Particular solutions in a convex quadrilateral

The vertices are A(0, 0), B(3, 0), C(5, 2) and D(1, 1), anticlockwise. Enclose the lowest eigenvalues of the continuum −∇² with hard walls.

Bounds are rounded outwards (lower ones down, upper ones up), and the relative error ε is rounded up.

In polar coordinates about a corner, with θ = 0 on the next side and continuous across the polygon, write [ν] = J_ν(2.67r) sin νθ. If ν is a multiple of 180°/angle, this vanishes on both adjacent sides. The sum u of the terms below solves −∇²u = 2.67²u exactly, and is fitted to be small on the walls. Every fit starts from an accurate finite-element estimate of the level.

corner | angle | terms | r, θ at (2.4, 0.6) | value there
A | 45° | −0.29[4] − 0.11[8] | 2.474, 14.0° | −0.0706
B | 135° | 1.58[4/3] − 0.62[8/3] + 0.81[4] − 0.03[16/3] + 0.08[20/3] | 0.8485, 90.0° | 0.8704
C | 30.96° | 0.08[5.813] | 2.953, 14.3° | 0.0265
D | 149.04° | 0.16[1.208] − 0.16[2.416] + 0.24[3.623] − 0.31[4.831] − 0.45[6.039] − 0.61[7.247] | 1.456, 119.1° | 0.1732

side | u at its midpoint, corner by corner | proved bound on its size along the side
AB | −0.0161 + 0.0136 = −0.0025 | 0.013
BC | −0.0196 + 0.0171 = −0.0025 | 0.0082
CD | 0.0910 − 0.0952 = −0.0042 | 0.014
DA | −0.0001 − 0.0048 = −0.0049 | 0.018

On the disc of radius 0.6 about (2.4, 0.6), the angular mean of u is 1.000 J₀(2.67r), whose square integrates to 1.000²π×0.6²(J₀² + J₁²), with J₀ = 0.454 and J₁ = 0.570 at the rim. So ‖u‖ ≥ 0.774. Then ε = (wall maximum)√area/‖u‖ ≤ 0.018√4.5/0.774 ≤ 0.050, and Moler–Payne puts a level between 2.67²/(1 ± ε), in [6.78, 7.51]. It is λ₁, since finite elements prove λ₂ ≥ 10.8. Longer sums, with the wavenumber refitted, give:

terms | relative error ε | lower | upper | time
16 | 0.031 | 6.88 | 7.33 | 0.1 s
24 | 0.014 | 7.03 | 7.24 | 0.2 s
32 | 0.00019 | 7.1317 | 7.1345 | 0.2 s
40 | 1.8×10⁻⁵ | 7.13298 | 7.13324 | 0.3 s
48 | 1.6×10⁻⁶ | 7.133099 | 7.133123 | 0.3 s

With one corner left out and all 32 terms placed at the others, ε is 0.024 without B (ν = 4/3), 0.012 without A (ν = 4), 0.011 without D (ν = 1.208) and 5.8×10⁻⁵ without C (ν = 5.813).

Higher levels are enclosed in the same way, and numbered by finite-element bounds on their neighbours.

level | the one before ≤ | the next ≥ | ε, 48 terms | enclosure
2 | 7.14 | 15.1 | 0.00012 | 10.9783 to 10.9811
3 | 11.0 | 19.9 | 1.1×10⁻⁵ | 15.37609 to 15.37644
4 | 15.4 | 24.1 | 0.00041 | 20.339 to 20.356